⁷³Ni in the p3/2–f5/2–p1/2–g9/2 shell model with a quadrupole force, spin 5/2

⁷³Ni is modelled as 17 neutrons outside an inert ⁵⁶Ni core, in the finite basis of the orbits 1p3/2, 0f5/2, 1p1/2 and 0g9/2 at ε = 0, 0.8, 1.1 and 3.5 MeV. They interact only through the force −0.1 MeV·(r₁r₂/b²)² P₂(cos θ₁₂) between distinct nucleons, for oscillator orbitals of length b. Bound E, the lowest of the 260 levels with spin I = 5/2 and either parity.

After allowing for any numerical error, bounds are rounded outwards (lower ones down, upper ones up). Gaps come from the printed numbers.

Some diagonal elements of the interaction V, in MeV:
f5/2–f5/2, J = 0, 2, 4: −0.46, −0.05, 0.23
f5/2–p1/2, J = 2, 3: −0.06, 0.28
f5/2–g9/2, J = 2…7: −0.47, −0.16, 0.13, 0.30, 0.22, −0.26
p1/2–p1/2, J = 0: 0
p1/2–g9/2, J = 4, 5: 0, 0
g9/2–g9/2, J = 0, 2, 4, 6, 8: −0.73, −0.48, −0.01, 0.36, 0.13
Between J = 0 pairs in p3/2, f5/2, p1/2, g9/2, V ≈ [−0.41, −0.10, −0.57, 0; −0.10, −0.46, −0.48, 0; −0.57, −0.48, 0, 0; 0, 0, 0, −0.73].

Average over all determinants of (p3/2)⁴ (f5/2)⁶ (p1/2)² (g9/2)⁵. Pair counts times means of the unrounded V are 6·0.1350 for p3/2–p3/2, 24·0.0200 for p3/2–f5/2, 8·0.2025 for p3/2–p1/2, 15·0.0926 for f5/2–f5/2, 12·0.1400 for f5/2–p1/2 and 10·0.0815 for g9/2–g9/2, with a mean of 0 for the other 61 pairs. With Σε = 24.5, this centroid, taken without regard to spin, is 31.29.

H is the sum over 136 pairs of V + (ε₁ + ε₂)/16, whose lowest eigenvalues are at least −0.986 (J = 0⁺), −0.657 (J = 2⁺), −0.296 (J = 0⁺), −0.284 (J = 0⁺), −0.251 (J = 1⁺) and −0.208 (J = 3⁻). So E ≥ 136·(−0.986) ≥ −134.10. By Sasaki's bound one pair state holds at most (17 − 1)/2 = 8 pairs, so filling the multiplets gives E ≥ 8·(−0.986) + 40·(−0.657) + 8·(−0.296) + 8·(−0.284) + 24·(−0.251) + 48·(−0.208) ≥ −54.82.

Minimizing ⟨H⟩ over two-body density matrices that obey necessary conditions gives a lower bound. Coupled to good angular momentum, the matrix has 65 entries, with ⟨I²⟩ = 35/4 (which fixes the spin only on average). D, Q and G require ⟨O†O⟩ ≥ 0 for O = aa, a†a† and a†a, and T1 and T2 require ⟨O†O + OO†⟩ ≥ 0 for a†a†a† and a†a†a, in blocks labelled by the rank and parity of O. Where a row's optimum clearly violates a block not yet imposed, one is named.
conditions | blocks, largest size | E ≥ | gap | violated eigenvalue | time
D | 13, 6 | −103.39 | 14077% | G(1⁺): −38 | 30 ms
DQ | 26, 6 | 27.71 | 277% | G(3⁺): −0.96 | 50 ms
DG | 29, 9 | 26.61 | 393% | Q(6⁺): −0.17 | 80 ms
DQG | 42, 9 | 29.41 | 98% | T2(3/2⁺): −0.42 | 0.1 s
+T1 | 63, 16 | 29.93 | 43% | T2(3/2⁺): −0.067 | 0.2 s
+T2 | 88, 50 | 30.00 | 36% | – | 1 s
From above, diagonalization in the better parity sector (1,003 states, 0.5 s) gives 30.34. So 30.00 ≤ E ≤ 30.34 MeV, with the lower bound from the +T2 row, whose own certificate isn't printed. Gaps to that upper bound are shares of 0.95 MeV, the trial state's gain below the centroid.

In the trial state, the DQG certificate's squares make up its gap of 0.93 MeV (G 73%, Q 26%, D 1%). Of its 16 G blocks, these matter most. Listed, from unrounded values, are the lowest eigenvalue at the DQ optimum, the MeV lost if the block is dropped, and its squares' value in the trial state.
block | eigenvalue | loss | value
(3⁺) | −0.96 | 0.40 | 0.53
(4⁺) | 0.00 | 0.029 | 0.14

The orbits' occupations (uncertified), and the number of pairs in the fullest J = 0 state:
optimum | p3/2 | f5/2 | p1/2 | g9/2 | pairs
DQ | 4.00 | 6.00 | 2.00 | 5.00 | 4.72
DQG | 4.00 | 6.00 | 2.00 | 5.00 | 1.00
+T1 | 4.00 | 6.00 | 2.00 | 5.00 | 1.12
+T2 | 4.00 | 6.00 | 2.00 | 5.00 | 1.55
diagonalization | 4.00 | 6.00 | 2.00 | 5.00 | 1.00

With ⟨H⟩ ≤ 30.34 added, the last rung proves that the lowest state has, on average, 3.81 to 4.00 nucleons in p3/2, 5.68 to 6.00 in f5/2, 1.41 to 2.00 in p1/2 and 4.99 to 5.76 in g9/2.